Landau levels with both Rashba and Dresselhaus coupling

An electron in the continuum plane has H = ½π² + (σ_xπ_y − σ_yπ_x) + 0.8(σ_xπ_x − σ_yπ_y) + σ_z, with π = p + (−y, x) for a field B = 2, Pauli matrices σ and ħ = m = e = 1. With n the Landau index, the parity (−1)ⁿσ_z is conserved. Enclose E, the lowest Landau level of parity −1.

Bounds, including intermediate ones, are rounded outwards (lower ones down, upper ones up). Relative gaps and percentages come from the printed numbers.

The state (n, σ_z) has energy 2(n + ½) + σ_z. The Rashba term joins (n, ↑) to (n + 1, ↓), with the squared element 2·2·1²(n + 1) = 4(n + 1). The Dresselhaus term joins (n, ↓) to (n + 1, ↑), with 2.56(n + 1). The sector is a chain with energies aᵢ and bonds bᵢ from i to i + 1:
i | n, spin | aᵢ | bᵢ²
0 | 0, ↓ | 0 | 2.56
1 | 1, ↑ | 4 | 8
2 | 2, ↓ | 4 | 7.68
3 | 3, ↑ | 8 | 16
4 | 4, ↓ | 8 | 12.8
5 | 5, ↑ | 12 | 24
6 | 6, ↓ | 12 | 17.92
7 | 7, ↑ | 16 | 32
8 | 8, ↓ | 16 | 23.04
9 | 9, ↑ | 20 | 40

Completing the square on the lowering operator leaves 1 + 1 − 2 = 0 for ↑ and 1 − 1 − 1.28 = −1.28 for ↓, so H ≥ −1.28.

Cutting the chain gives upper bounds. For lower bounds, Cauchy–Schwarz trades each bond b of the tail for shifts −w and −b²/w of its two sites. If the tail then stays above ε, there are at most as many levels below ε as negative pivots dᵢ = aᵢ − ε − bᵢ²/dᵢ₊₁.

Keep 4 sites, with w alternating between 2.2 and 1.3 from b₃ on. Site 4 becomes 8 − 1.3 − 16/2.2 ≥ −0.573, and site 5 becomes 12 − 2.2 − 12.8/1.3 ≥ −0.047. Every two sites these rise by 0.36 and 0.062. At ε = −0.916:
  d₃ = 8.916 − 2.2 ≈ 6.716
  d₂ = 4.916 − 7.68/6.716 ≈ 3.77246
  d₁ = 4.916 − 8/3.77246 ≈ 2.79537
  d₀ = 0.916 − 2.56/2.79537 ≈ 0.00020
With no negative pivots, E ≥ −0.916. The plain cut at ε = −0.884 has
  d₃ = 8.884
  d₂ = 4.884 − 7.68/8.884 ≈ 4.01952
  d₁ = 4.884 − 8/4.01952 ≈ 2.89371
  d₀ = 0.884 − 2.56/2.89371 ≈ −0.00068
With one negative pivot, E ≤ −0.884.

Keep 8 sites, with w alternating between 2.1 and 1.3 from b₇ on. Site 8 becomes 16 − 1.3 − 32/2.1 ≥ −0.538096, and site 9 becomes 20 − 2.1 − 23.04/1.3 ≥ 0.176923. Every two sites these rise by 0.19 and 0.062. At ε = −0.913265:
  d₇ = 16.913265 − 2.1 ≈ 14.8133
  d₆ = 12.913265 − 17.92/14.8133 ≈ 11.70354
  d₅ = 12.913265 − 24/11.70354 ≈ 10.862603
  d₄ = 8.913265 − 12.8/10.862603 ≈ 7.7349102
  d₃ = 8.913265 − 16/7.7349102 ≈ 6.8447213
  d₂ = 4.913265 − 7.68/6.8447213 ≈ 3.79123246
  d₁ = 4.913265 − 8/3.79123246 ≈ 2.8031332
  d₀ = 0.913265 − 2.56/2.8031332 ≈ 0.0000012
With no negative pivots, E ≥ −0.913265. The plain cut at ε = −0.913249 has
  d₇ = 16.913249
  d₆ = 12.913249 − 17.92/16.91325 ≈ 11.853725
  d₅ = 12.913249 − 24/11.853725 ≈ 10.888569
  d₄ = 8.913249 − 12.8/10.888569 ≈ 7.7377043
  d₃ = 8.913249 − 16/7.7377043 ≈ 6.8454522
  d₂ = 4.913249 − 7.68/6.8454522 ≈ 3.79133627
  d₁ = 4.913249 − 8/3.79133627 ≈ 2.80317502
  d₀ = 0.913249 − 2.56/2.80317502 ≈ −0.0000011
With one negative pivot, E ≤ −0.913249.

In exact arithmetic, with gaps relative to the cyclotron energy 2:
sites | first w | lower | upper | relative gap | seconds
1 | 1.3 | −1.4 | 0.1 | 0.75 | 0.03
2 | 2.2 | −0.94 | −0.56 | 0.19 | 0.04
3 | 1.3 | −0.94 | −0.81 | 0.065 | 0.04
4 | 2.2 | −0.916 | −0.884 | 0.016 | 0.04
5 | 1.3 | −0.9140 | −0.9082 | 0.0029 | 0.03
6 | 2.1 | −0.91330 | −0.91233 | 4.9e-4 | 0.03
8 | 2.1 | −0.913265 | −0.913249 | 8.0e-6 | 0.03
10 | 2.1 | −0.91326372 | −0.91326359 | 6.5e-8 | 0.03

The eigenstate's weights on sites 0 to 7 are about 0.6469, 0.2108, 0.1173, 0.0192, 0.0051, 5.6e-4, 9.8e-5 and 7.9e-6 (uncertified). They give ⟨σ_z⟩ ≈ −0.539. Second-order perturbation theory from site 0 gives 0 − 2.56/4 ≈ −0.640, which is above the best upper bound by 14% of 2.

The first three levels of each parity:
parity | level | lower | upper
+1 | 1 | −0.65541 | −0.65540
+1 | 2 | 1.63553 | 1.63554
+1 | 3 | 3.60063 | 3.60064
−1 | 1 | −0.91327 | −0.91326
−1 | 2 | 0.88003 | 0.88004
−1 | 3 | 3.20086 | 3.20087
The ground level has parity −1, and the first gap lies between 0.25785 and 0.25787, against 2 without spin–orbit coupling.